At which order in the interaction does each density-matrix bound fail? ClNS, (6e, 5o)

The model geometry is Cs, with these bond lengths in Å: N–S 1.55; N–Cl 1.79. Angle: Cl–N–S 117°. H is the Coulomb Hamiltonian of 6 electrons in the 5 active orbitals of a ¹A′ CASSCF/def2-TZVP solution, with 17 inner orbitals (14 a′, 3 a″) kept full. The orbitals listed are the canonical Hartree–Fock orbitals of this H. This finite model is defined by its integrals in double precision, and its lower bounds say nothing about the continuum.

Orbitals (Cs labels; main atomic weights):
1 (a′): σ(N–Cl); N 2s 37%, Cl 3p 23%, S 3p 19%
2 (a″): π(N–S); S 3p 50%, N 2p 49%
3 (a′): σ(N–Cl); N 2p 41%, Cl 3p 28%
4 (a″): π*(N–S); N 2p 49%, S 3p 48%
5 (a′): σ*(N–Cl); Cl 3p 43%, N 2p 42%

The determinant Φ with occupations |22200⟩ lies at −911.4065 hartree. E is H's lowest singlet eigenvalue, in millihartree (mEh) from there, and −E will be called the correlation energy. Now let F be Φ's Fock operator and H(λ) = F + λ(H − F), with integrals again in double precision. E(λ) is its lowest singlet eigenvalue minus ⟨Φ|H(λ)|Φ⟩. How do the lower bounds on E(λ)/λ² depend on λ?

Energy bounds are rounded outwards (lower ones down, upper ones up). The gaps and percentages that follow come from the printed numbers, and are rounded up where marked ≤.

⟨H⟩ is linear in the one- and two-electron density matrices (the moments), so its minimum under conditions that every state obeys is a lower bound, here certified in interval arithmetic. The minimizing moments are called the optimum. With annihilators a, occupations n = a†a and their total N, ⟨B†B⟩ ≥ 0 for any linear combination B of monomials aa (D), a†a† (Q) or a†a (G). For aaa (T1) or a†aa (T2), the three-electron terms cancel in ⟨B†B + BB†⟩ ≥ 0. The moments are spin-invariant, and obey the sum rules ⟨X(N − 6)⟩ = ⟨XS_z⟩ = 0 for X = 1 or a†a.

The orbital energies are −834, −507, −500, 53, 212 mEh. As λ → 0, E/λ² tends to the MP2 energy. In it, moving electrons i,j → a,b gives −c(x² + y² − xy)/Δ, with the repulsion integrals x = (i,a|j,b) and y = (i,b|j,a), the rise Δ in orbital energies, and c = 1, 2 or 4 orderings of the indices. The largest terms are:
2,2 → 4,4: (2,4|2,4) = 152, so −152²/1120 = −20.6
1,2 → 4,5: (1,4|2,5) = −15 and (1,5|2,4) = −68, so −4×(15² + 68² − 15×68)/1606 = −9.5
3,3 → 5,5: (3,5|3,5) = 104, so −104²/1424 = −7.6
1,1 → 5,5: (1,5|1,5) = 105, so −105²/2092 = −5.3
1,3 → 5,5: (1,5|3,5) = 61, so −2×61²/1758 = −4.2
2,3 → 4,5: (2,4|3,5) = −30 and (2,5|3,4) = 0, so −4×(30² + 0² − 30×0)/1272 = −2.8
1,1 → 4,4: (1,4|1,4) = 44, so −44²/1774 = −1.1
From unrounded integrals, all terms add up to −52.48 (uncertified).

Bounds on E/λ², from above by the numerically exact full-CI state Ψ, with each gap as a share of that correlation energy. Pauli caps each spin orbital at one electron, and – was not solved.
λ | weight of Φ | upper | D+Pauli | DQ | DG | DQG | DQG+T1 | DQG+T1+T2
1/32 | 0.99996 | −53.0032 | −13104 (24623%) | −129.3 (144%) | −58.52 (10%) | −54.434 (2.7%) | −53.1206 (0.22%) | –
1/16 | 0.99984 | −53.5367 | −6704 (12422%) | −130.9 (145%) | −59.16 (11%) | −54.991 (2.7%) | −53.6617 (0.23%) | –
1/8 | 0.9993 | −54.6411 | −3502 (6309%) | −134.0 (145%) | −60.49 (11%) | −56.150 (2.8%) | −54.7864 (0.27%) | −54.6412 (≤ 0.00019%)
1/4 | 0.9971 | −57.0142 | −1902 (3236%) | −140.7 (147%) | −63.39 (11%) | −58.661 (2.9%) | −57.225 (0.37%) | −57.0146 (0.00070%)
1/2 | 0.9860 | −62.5670 | −1108 (1671%) | −155.9 (149%) | −70.42 (13%) | −64.67 (3.4%) | −63.029 (0.74%) | −62.5774 (0.017%)
1 | 0.909 | −78.7816 | −890 (1030%) | −193.9 (146%) | −92.21 (17%) | −83.00 (5.4%) | −80.317 (1.9%) | −78.9311 (0.19%)
2 | 0.234 | −147.9754 | −782 (428%) | −305.1 (106%) | −178.7 (21%) | −151.44 (2.3%) | −148.556 (0.39%) | −148.0637 (0.060%)
−1/2 | 0.9929 | −45.4419 | −1652 (3535%) | −107.6 (137%) | −49.82 (9.6%) | −46.731 (2.8%) | −45.6157 (0.38%) | −45.4432 (0.0029%)
−1 | 0.978 | −40.1564 | −987 (2358%) | −92.6 (131%) | −44.02 (9.6%) | −41.540 (3.4%) | −40.537 (0.95%) | −40.1635 (0.018%)
seconds at λ = 1 | – | – | 0.04 | 0.02 | 0.05 | 0.06 | 0.08 | 0.3

If a gap in E goes as λᵖ, then doubling λ multiplies the gap in E/λ² by 2ᵖ⁻².
conditions | λ | p
D+Pauli | 1/32 to 1/16 | 2 + log₂(6650.4633/13050.9968) = 1.0
DQ | 1/32 to 1/16 | 2 + log₂(77.3633/76.2968) = 2.0
DG | 1/32 to 1/16 | 2 + log₂(5.6233/5.5168) = 2.0
DQG | 1/32 to 1/16 | 2 + log₂(1.4543/1.4308) = 2.0
DQG+T1 | 1/32 to 1/16 | 2 + log₂(0.1250/0.1174) = 2.1
DQG+T1+T2 | 1/2 to 1 | 2 + log₂(0.1495/0.0104) = 5.8
To judge by these couplings: D+Pauli fails already at first order; DQ, DG, DQG and DQG+T1 get the second-order (MP2) term wrong; DQG+T1+T2 has an error that falls much faster than λ².

An eigenvalue is the least value of a condition's mean square over B with coefficients of norm 1. These are uncertified, like the moments below (– if above −10⁻⁵).
λ | 1/8 | 1/4 | 1/2 | 1 | 2 | −1/2 | −1
G at the DQ optimum | −0.0055 | −0.024 | −0.11 | −0.45 | −1.0 | −0.052 | −0.14
T1 at the DQG optimum | −0.00003 | −0.00015 | −0.00099 | −0.0058 | −0.077 | −0.00026 | −0.00079
T2 at the DQG optimum | −0.00004 | −0.00021 | −0.0015 | −0.010 | −0.12 | −0.00040 | −0.0012

At λ = 1/4, the DQ optimum violates G, for example on orbital 5 [σ*(N–Cl)]. For B = a†₅↑a₅↓, B†B = (1−n₅↑)n₅↓ = n₅↓ − n₅↑n₅↓ has the mean 0.0003 in Ψ, but −0.0011 in that optimum.

At λ = 1/4, the DQG optimum violates T1, for example on orbitals 1, 3 [σ(N–Cl)] and 5 [σ*(N–Cl)]. Take B₁ = a₅↑a₁↓a₁↑, B₂ = a₅↑a₃↑a₁↓ and B₃ = a₅↑a₃↓a₁↑ (braces are anticommutators).
rounded mean of | Ψ | DQG
{B₁†, B₁} = n₁↑n₁↓n₅↑ + (1−n₁↑)(1−n₁↓)(1−n₅↑) = 1 − n₁↑ − n₁↓ − n₅↑ + n₁↑n₁↓ + n₁↑n₅↑ + n₁↓n₅↑ | 0.000523 | 0.000493
{B₂†, B₂} = n₁↓n₃↑n₅↑ + (1−n₁↓)(1−n₃↑)(1−n₅↑) | 0.000299 | 0.000232
{B₃†, B₃} = n₁↑n₃↓n₅↑ + (1−n₁↑)(1−n₃↓)(1−n₅↑) | 0.000187 | 0.000100
{B₁†, B₂} = −[n₁↓n₅↑ − (1−n₁↓)(1−n₅↑)]a†₁↑a₃↑ = (1 − n₁↓ − n₅↑)a†₁↑a₃↑ | 0.000331 | 0.000325
{B₁†, B₃} = [n₁↑n₅↑ − (1−n₁↑)(1−n₅↑)]a†₁↓a₃↓ = −(1 − n₁↑ − n₅↑)a†₁↓a₃↓ | −0.000224 | −0.000221
{B₂†, B₃} = [n₅↑ + (1−n₅↑)]a†₁↓a†₃↑a₃↓a₁↑ = a†₁↓a†₃↑a₃↓a₁↑ | −0.000111 | −0.000058
For B = B₁ − B₂ + B₃, the last column gives ⟨B†B + BB†⟩ = 0.000493 + 0.000232 + 0.000100 − 2×0.000325 − 2×0.000221 + 2×0.000058 = −0.000151, against 0.000121 in Ψ.

At λ = 1/4, the DQG optimum violates T2, for example on orbitals 2 [π(N–S)], 4 [π*(N–S)] and 5 [σ*(N–Cl)]. Take B₁ = a†₅↓a₅↑a₄↑ and B₂ = a†₂↓a₄↑a₂↑.
rounded mean of | Ψ | DQG
{B₁†, B₁} = n₄↑n₅↑(1−n₅↓) + (1−n₄↑)(1−n₅↑)n₅↓ = n₅↓ + n₄↑n₅↑ − n₄↑n₅↓ − n₅↑n₅↓ | 0.00019 | 0.00013
{B₂†, B₂} = n₂↑(1−n₂↓)n₄↑ + (1−n₂↑)n₂↓(1−n₄↑) | 0.00002 | −0.00001
{B₁†, B₂} = −[n₄↑ + (1−n₄↑)]a†₂↓a†₅↑a₅↓a₂↑ = −a†₂↓a†₅↑a₅↓a₂↑ | −0.00005 | −0.00008
The last column's −0.00001 for B₂ is already impossible, and the cross term makes it worse. For B = B₁ + 2B₂, ⟨B†B + BB†⟩ = 0.00013 − 4×0.00001 − 4×0.00008 = −0.00023, against 0.00007 in Ψ.

At λ = 2, the DQ optimum violates G, for example on orbitals 1 [σ(N–Cl)], 2 [π(N–S)], 4 [π*(N–S)] and 5 [σ*(N–Cl)]. Take B₁ = a†₅↓a₄↓ and B₂ = a†₁↑a₂↑.
rounded mean of | Ψ | DQ
B₁†B₁ = n₄↓(1−n₅↓) = n₄↓ − n₄↓n₅↓ | 0.382 | 0.009
B₂†B₂ = (1−n₁↑)n₂↑ = n₂↑ − n₁↑n₂↑ | 0.072 | 0.000
B₁†B₂ = a†₄↓a₅↓a†₁↑a₂↑ = a†₁↑a†₄↓a₅↓a₂↑ | 0.143 | 0.535
In the last column B₂ has a mean square of about zero, which by Cauchy–Schwarz leaves no room for such a cross term. For B = B₁ − B₂, ⟨B†B⟩ = 0.009 + 0.000 − 2×0.535 = −1.061, against 0.168 in Ψ.

At λ = −1, the DG optimum violates Q, for example on orbitals 2 [π(N–S)] and 4 [π*(N–S)]. Take B₁ = a†₄↑a†₄↓ and B₂ = a†₂↑a†₂↓.
rounded mean of | Ψ | DG
B₁†B₁ = (1−n₄↑)(1−n₄↓) = 1 − n₄↑ − n₄↓ + n₄↑n₄↓ | 0.9837 | 0.9834
B₂†B₂ = (1−n₂↑)(1−n₂↓) = 1 − n₂↑ − n₂↓ + n₂↑n₂↓ | 0.0090 | 0.0081
B₁†B₂ = a₄↓a₄↑a†₂↑a†₂↓ = a†₂↑a†₂↓a₄↓a₄↑ | 0.0935 | 0.0970
In the last column the cross term's size exceeds the Cauchy–Schwarz limit √(0.9834×0.0081) = 0.0892. For B = B₁ − 9B₂, ⟨B†B⟩ = 0.9834 + 81×0.0081 − 18×0.0970 = −0.1065, against 0.0297 in Ψ.

The DQ gap is 8.6 times the DG gap with repulsion (λ = 1), and 14 times it with attraction (λ = −1).